A strict-correlation bound on the ground state of five electrons hopping on 5 sites of a square lattice

A finite lattice model has five spin-½ electrons, at most two per site. The sites are A (0,0), B (1,0), C (2,0), D (3,0), E (2,1):

  A B C D
      E

The gate-screened pair energy 100(1/r − 1/√(r² + 16)) is rounded to w = 76, 47, 28, 23, 13 at squared distances r² = 1, 2, 4, 5, 9. A pair on one site has w = 110. With n_i counting the particles on site i, the Hamiltonian is Ĥ = T + W, where W is the total repulsion and T hops with amplitude −t = −8 along the bonds AB, BC, CD, CE. E₀ is its lowest eigenvalue.

Bounds are rounded outwards (lower ones down, upper ones up). Gaps come from the printed numbers.

The pair energies are
    A   B   C   D   E
A 110  76  28  13  23
B     110  76  28  47
C         110  76  76
D             110  47
E                 110

Upper bounds. Without hopping, the best configuration (list of occupied sites) is AADDE, with repulsion 110 + 13 + 13 + 23 + 13 + 13 + 23 + 110 + 47 + 47 = 412, so E₀ ≤ 412. A trial vector from diagonalizing 100 states of least |S_z| gives E₀ ≤ 401.47, with ⟨n⟩ = A 1.84, B 0.16, C 0.14, D 1.86, E 1.00. Gaps are relative to the 10.53 that hopping gains.

Lower bounds. For any potential u, Ĥ = (T + Σ u_i n_i) + (W − Σ u_i n_i). The first part describes free fermions, and is at least the sum of its lowest filled levels, which are rounded down here. The second is classical, and is at least its minimum over the 51 configurations.
1. Take u = 0. The filled levels sum to −2·14.79 − 2·6.13 + 0.00 = −41.84. The classical minimum is 412, at AADDE. So E₀ ≥ 370.16 (gap 297%).
2. Take the mean field of the trial occupations, Σ_{j≠i} w_ij ⟨n_j⟩ + 55⟨n_i⟩, rounded and shifted: u = (0, 94, 125, 24, 39). The filled levels sum to −2·0.68 + 2·23.33 + 38.28 = 83.58. The classical minimum is 490 − 282 = 208, at ABCDE. So E₀ ≥ 291.58 (gap 1044%).
3. Maximize over u, which is Kohn–Sham theory with the strictly correlated functional, and round: u = (2, 22, 25, 0, 5). The filled levels sum to −2·3.76 − 2·0.72 + 3.38 = −5.58. The classical minimum is 437 − 34 = 403, at AACDE (tied with AADDE and ABDDE). So E₀ ≥ 397.42 (gap 38%).

Before u is rounded, mixtures of the free ground states and of the classical minima share one density, A 1.74, B 0.26, C 0.31, D 1.69, E 1.00 (uncertified). The determinant of the filled levels is itself a trial state, with energy at most 410.5. The gap of 4.05 has two sources: the trial vector lies 2.72 above step 3's sum of levels and 1.33 above its classical minimum. Eight of the vector's likeliest configurations are
configuration | repulsion W | Σu | W − Σu above its minimum | probability
AADDE | 412 | 9 | 0 | 0.706
ABDDE | 432 | 29 | 0 | 0.143
AACDE | 437 | 34 | 0 | 0.116
ABCDE | 490 | 54 | 33 | 0.0094
AACDD | 480 | 29 | 48 | 0.0089
AADEE | 432 | 14 | 15 | 0.0075
AABDE | 456 | 31 | 22 | 0.0028
BBDDE | 520 | 49 | 68 | 0.0014

Changing the hopping, with u optimized anew and each gap relative to that hopping's gain:
t | E₀ ≥, with u = 0 | E₀ ≥, best u | E₀ ≤ | gap
2 | 401.5 | 411.095 | 411.233 | 18%
5 | 385.8 | 406.21 | 407.52 | 29%
8 | 370.1 | 397.42 | 401.47 | 38%
15 | 333.6 | 368.67 | 381.57 | 42%
50 | 150.6 | 209.74 | 234.40 | 14%
200 | −633.3 | −560.05 | −522.66 | 4.0%